The ground-state spin of Cu₁₅ as a pentagonal prism with all its sides capped

All 15 sites are Cu²⁺ (s = 1/2). H = Σ J Sᵢ·Sⱼ over 35 bonds (model values, cm⁻¹):
J = 100 on the path 1–2–…–5, the path 6–7–…–10, 1–5, 1–11, 1–15, 2–11, 2–12, 3–12, 3–13, 4–13, 4–14, 5–14, 5–15, 6–10, 6–11, 6–15, 7–11, 7–12, 8–12, 8–13, 9–13, 9–14, 10–14, 10–15
J = −10 on 1–6, 2–7, 3–8, 4–9, 5–10
Without diagonalizing, which total spin from 1/2 to 15/2 has the least energy E(S)? M is the total Sᶻ.

Bounds are rounded outwards (lower ones down, upper ones up) unless marked “about”. Differences and the percentage come from the printed bounds.

Lieb–Mattis fails on the loop 1–2–11–1, with its 3 antiferromagnetic bonds. A best collinear state turns 2, 3, 5, 7, 8, 10 down and frustrates 10 bonds, for an energy −762.5 + 2×250 = −262.5 and |M| = 3/2. Others tie with it at |M| = 1/2 and 5/2. A matrix-product state certifies E(1/2) ≤ −661.36. Any sector with a lower bound above that is out.

Split H − 300M into solvable pieces and their symmetry images, whose minima add up to a lower bound. S(A) sums the spins on the sites A, and a ⊗ b → c gives the sizes of two spins and of their sum. M′ is a piece's own M:
  −10 S₁·S₆ is least at 1/2 ⊗ 1/2 → 1: 10×(−0.25) = −2.5; likewise S₂·S₇, S₃·S₈, S₄·S₉ and S₅·S₁₀
  50 S(1,2,11)² − 150M′ is least at spin 1/2: 50×0.75 − 150×(1/2) = −37.5 [10 images]
The pieces' fields total 2×150 = 300 on every site. Subtract the squares' s(s+1) terms, 1125. The sum is −5×2.5 − 10×37.5 − 1125 = −1512.5, so at M = S, E(S) ≥ −1512.5 + 300S. That reaches −661.36 at S ≈ 2.84, and excludes S ≥ 7/2.

A moment bound minimizes ⟨H⟩ requiring only ⟨O†O⟩ ≥ 0 for spin polynomials O of a given degree (at degree 3, scalars and vectors on connected sites), and that S² acts as S(S+1) in the moments used. Optimality adds two facts about a sector's lowest state: ⟨[H, Sᵢ·Sⱼ×Sₖ]⟩ = 0, and ⟨[O, [H, O]]⟩ ≥ 0 for O = Σ c Sᵢ·Sⱼ. Certified bounds on E(S) (costs are for S = 1/2), with a dash where one wasn't run:
S | multiplets | degree 1 (10 moments, <0.1 s) ≥ | degree 2 (251, 0.3 s) ≥ | + optimality (251, 0.5 s) ≥ | + degree 3 (1719, 5 s) ≥ | trial ≤
1/2 | 1430 | −1147.51 | −726.15 | −718.59 | −687.72 | −661.36
3/2 | 2002 | −1087.51 | −694.10 | −679.51 | −650.39 | −615.00
5/2 | 1638 | −987.51 | −596.68 | – | – | –
The spins not listed are already excluded.

Degree 1 removes none; degree 2 removes S = 5/2; optimality removes none; degree 3 removes S = 3/2. E(1/2) is enclosed to 26.36 cm⁻¹ (4.0% of 661.36). So the ground state has S = 1/2. The lowest level of another spin lies between −650.39 + 661.36 = 10.97 and −615 + 687.72 = 72.72 cm⁻¹ higher. In H − hM, no higher spin crosses before h = 10.97 cm⁻¹, about 12 T at g = 2 (0.9337 cm⁻¹ per tesla).

Uncertified, symmetrized ⟨Sᵢ·Sⱼ⟩ at S = 1/2 in the last relaxation (trial state in brackets), for one bond of each symmetry class: −0.23 (−0.16) on 1–2, 0.08 (0.22) on 1–6, −0.23 (−0.25) on 1–11.